Handy–Bessis bounds for the asymmetric double well 0.1x⁸ − 3x⁴ − 2x³

A particle on the whole line has H = ½p² + V, with V = 0.1x⁸ − 3x⁴ − 2x³ and ħ = m = 1. V has a local minimum of −39.1 at x ≈ 2.08; a local minimum of −8.82 at x ≈ −1.82; a local maximum of 0.0629 at x ≈ −0.502. Bound the lowest level, E₀.

Bounds, including derived ones, are rounded outwards (lower ones down, upper ones up). Widths come from the printed numbers.

The lowest state has no node, so μₜ = ∫xᵗψ dx are the moments of a positive measure. For a test function h, (H − E)h = R with
  R = −0.5h″ + (0.1x⁸ − 3x⁴ − 2x³ − E)h.
At E = E₀, ∫Rψ dx = 0. Taking h = xᵗ gives
  0.1μₜ₊₈ − 3μₜ₊₄ − 2μₜ₊₃ − Eμₜ − 0.5t(t − 1)μₜ₋₂ = 0
With μ₀ = 1, in terms of E, μ₁, μ₂, μ₃, μ₄, μ₅, μ₆ and μ₇,
  μ₈ = 10E + 20μ₃ + 30μ₄
  μ₉ = 10Eμ₁ + 20μ₄ + 30μ₅
  μ₁₀ = 10 + 10Eμ₂ + 20μ₅ + 30μ₆
  μ₁₁ = 30μ₁ + 10Eμ₃ + 20μ₆ + 30μ₇

Their Hankel matrix must be positive. For instance,
  μ₆μ₈ − μ₇² = 10Eμ₆ + 20μ₃μ₆ + 30μ₄μ₆ − μ₇² ≥ 0
Where that fails, some h has R > 0, which the integral above forbids at E₀. At E = −36,
  h = x⁴ − 8x³ + 23.3x² − 29.3x + 13.61
  h″ = 12x² − 48x + 46.6
  R = 0.1x¹² − 0.8x¹¹ + 2.33x¹⁰ − 2.93x⁹ − 1.639x⁸ + 22x⁷ − 53.9x⁶ + 41.3x⁵ + 53.77x⁴ − 315.22x³ + 832.8x² − 1030.8x + 466.66
R is positive, with minimum 0.046 at x ≈ 2.08. As h > 0 too, the local energy E + R/h exceeds E, and E₀ > −36 (Barta).
At E = −29,
  h = x⁸ − 13x⁷ + 72x⁶ − 222x⁵ + 418x⁴ − 495.5x³ + 365.77x² − 157.116x + 31.059
  h″ = 56x⁶ − 546x⁵ + 2160x⁴ − 4440x³ + 5016x² − 2973x + 731.54
  R = 0.1x¹⁶ − 1.3x¹⁵ + 7.2x¹⁴ − 22.2x¹³ + 38.8x¹² − 12.55x¹¹ − 153.423x¹⁰ + 506.2884x⁹ − 777.8941x⁸ + 273.5x⁷ + 1953.69x⁶ − 6425.192x⁵ + 11263.055x⁴ − 12211.618x³ + 8099.33x² − 3069.864x + 534.941
R is positive, with minimum 0.0060 at x ≈ 2.26. Here h changes sign at x ≈ 1.52 and 2.44. Kept only where h < 0, so that hR < 0, the test function is a trial state of energy below E, so E₀ < −29.
The table has the best bounds found as more moments are used, each with an exactly checked h. Diagonalization guides the search for E. The interval's width is relative to the first excitation energy, E₁ − E₀ ≈ 13.9.

moments up to | matrix size | E₀ | width | seconds
x⁸ | 5 | ≥ −39.2 | — | 0.02
x¹⁰ | 6 | ≥ −39.2 | — | 0.02
x¹² | 7 | ≥ −34.6 | — | 0.03
x¹⁴ | 8 | [−33.8, −22.9] | 0.78 | 0.04
x¹⁶ | 9 | [−33.0, −29.6] | 0.24 | 0.04
x²⁰ | 11 | [−31.69, −30.75] | 0.068 | 0.06
x²⁴ | 13 | [−31.34, −31.08] | 0.019 | 0.1
x²⁸ | 15 | [−31.294, −31.216] | 0.0056 | 0.2
x³² | 17 | [−31.252, −31.230] | 0.0016 | 0.2
x⁴⁰ | 21 | [−31.24557, −31.2441] | 1.1×10⁻⁴ | 0.4

Any positive factor may multiply both the measure and the test function, which changes the recursion. With moments up to x²⁰, and factors scaled to the diagonalized state's size:

factor | E₀ | width
exp(−0.03x²) | [−31.66, −30.7] | 0.069
exp(−0.06x²) | [−31.64, −30.6] | 0.075
exp(−0.16x²) | [−31.56, −30.5] | 0.076
exp(−0.003x⁴) | [−31.65, −30.74] | 0.065
exp(−0.008x⁴) | [−31.59, −30.7] | 0.064
exp(−0.02x⁴) | [−31.48, −30.7] | 0.056

With the factor exp(−0.02x⁴),
  R = −0.5h″ + 0.08x³h′ + (0.1x⁸ − 0.0032x⁶ − 3x⁴ − 2x³ + 0.12x² − E)h
  0.1μₜ₊₈ − 0.0032μₜ₊₆ − 3μₜ₊₄ − 2μₜ₊₃ + 0.04(2t + 3)μₜ₊₂ − Eμₜ − 0.5t(t − 1)μₜ₋₂ = 0
At E = −34,
  h = x⁶ − 10x⁵ + 41x⁴ − 89x³ + 109.3x² − 73.05x + 21.07
  h′ = 6x⁵ − 50x⁴ + 164x³ − 267x² + 218.6x − 73.05
  h″ = 30x⁴ − 200x³ + 492x² − 534x + 218.6
  R = 0.1x¹⁴ − x¹³ + 4.0968x¹² − 8.868x¹¹ + 7.7988x¹⁰ + 20.9798x⁹ − 100.64276x⁸ + 180.03376x⁷ − 97.927424x⁶ − 371.49x⁵ + 1492.494x⁴ − 2982.75x³ + 3472.7284x² − 2216.7x + 607.08
R is positive, with minimum 0.044 at x ≈ 2.07. Also h > 0, so E₀ > −34.
At E = −30,
  h = x⁸ − 14x⁷ + 84.3x⁶ − 285.4x⁵ + 595.2x⁴ − 785.015x³ + 641.68x² − 298.61x + 60.963
  h′ = 8x⁷ − 98x⁶ + 505.8x⁵ − 1427x⁴ + 2380.8x³ − 2355.045x² + 1283.36x − 298.61
  h″ = 56x⁶ − 588x⁵ + 2529x⁴ − 5708x³ + 7142.4x² − 4710.09x + 1283.36
  R = 0.1x¹⁶ − 1.4x¹⁵ + 8.4268x¹⁴ − 28.4952x¹³ + 56.25024x¹² − 37.58822x¹¹ − 161.87664x¹⁰ + 650.731048x⁹ − 1130.177076x⁸ + 597.192552x⁷ + 2407.6829184x⁶ − 8938.1354x⁵ + 17185.5014x⁴ − 20878.098x³ + 15686.51556x² − 6603.255x + 1187.21
R is positive, with minimum 0.0012 at x ≈ 2.26. Here h changes sign at x ≈ 1.52 and 2.53, so E₀ < −30.

moments up to | E₀ with this factor | width | seconds
x⁸ | ≥ −38.9 | — | 0.03
x¹⁰ | [−38.4, 0.3] | 2.8 | 0.04
x¹² | [−35.0, 0.1] | 2.5 | 0.06
x¹⁴ | [−33.0, −22.5] | 0.76 | 0.07
x¹⁶ | [−32.9, −30.1] | 0.20 | 0.07
x²⁰ | [−31.48, −30.7] | 0.056 | 0.1
x²⁴ | [−31.35, −31.17] | 0.013 | 0.1
x²⁸ | [−31.268, −31.215] | 0.0038 | 0.2
x³² | [−31.253, −31.238] | 0.0011 | 0.3
x⁴⁰ | [−31.24547, −31.24466] | 5.8×10⁻⁵ | 0.4

Let E* be the lowest level for V = 0.1x⁸ − 1.5x⁴ − 2x³. With test functions exp(−0.02x⁴) h,
  R = −0.5h″ + 0.08x³h′ + (0.1x⁸ − 0.0032x⁶ − 1.5x⁴ − 2x³ + 0.12x² − E)h
  0.1μₜ₊₈ − 0.0032μₜ₊₆ − 1.5μₜ₊₄ − 2μₜ₊₃ + 0.04(2t + 3)μₜ₊₂ − Eμₜ − 0.5t(t − 1)μₜ₋₂ = 0
  μ₈ = 10E − 1.2μ₂ + 20μ₃ + 15μ₄ + 0.032μ₆
  μ₉ = 10Eμ₁ − 2μ₃ + 20μ₄ + 15μ₅ + 0.032μ₇
  μ₁₀ = (156250 + 5000E − 600μ₂ + 156250Eμ₂ + 10000μ₃ − 36250μ₄ + 312500μ₅ + 234391μ₆)/15625
At E = −14,
  h = x⁴ − 7.4x³ + 19.7x² − 22.4x + 9.48
  h′ = 4x³ − 22.2x² + 39.4x − 22.4
  h″ = 12x² − 44.4x + 39.4
  R = 0.1x¹² − 0.74x¹¹ + 1.9668x¹⁰ − 2.21632x⁹ − 0.61504x⁸ + 9.17168x⁷ − 14.340336x⁶ − 8.464x⁵ + 50.096x⁴ − 127.04x³ + 270.9376x² − 291.4x + 113.02
R is positive, with minimum 0.031 at x ≈ 1.86. Also h > 0, so E* > −14.
At E = 4,
  h = x⁴ + 100x² − 60x − 400
  h′ = 4x³ + 200x − 60
  h″ = 12x² + 200
  R = 0.1x¹² + 9.9968x¹⁰ − 6x⁹ − 41.82x⁸ − 1.808x⁷ − 148.28x⁶ − 110x⁵ + 744x⁴ + 788x³ − 454x² + 240x + 1500
R is positive, with minimum 37 at x ≈ −1.66. Here h changes sign at x ≈ −1.70 and 2.26, so E* < 4.
Moments up to x⁴⁰ put E* in [−11.07603, −11.07550], and E* − E₀ in [20.16863, 20.16997].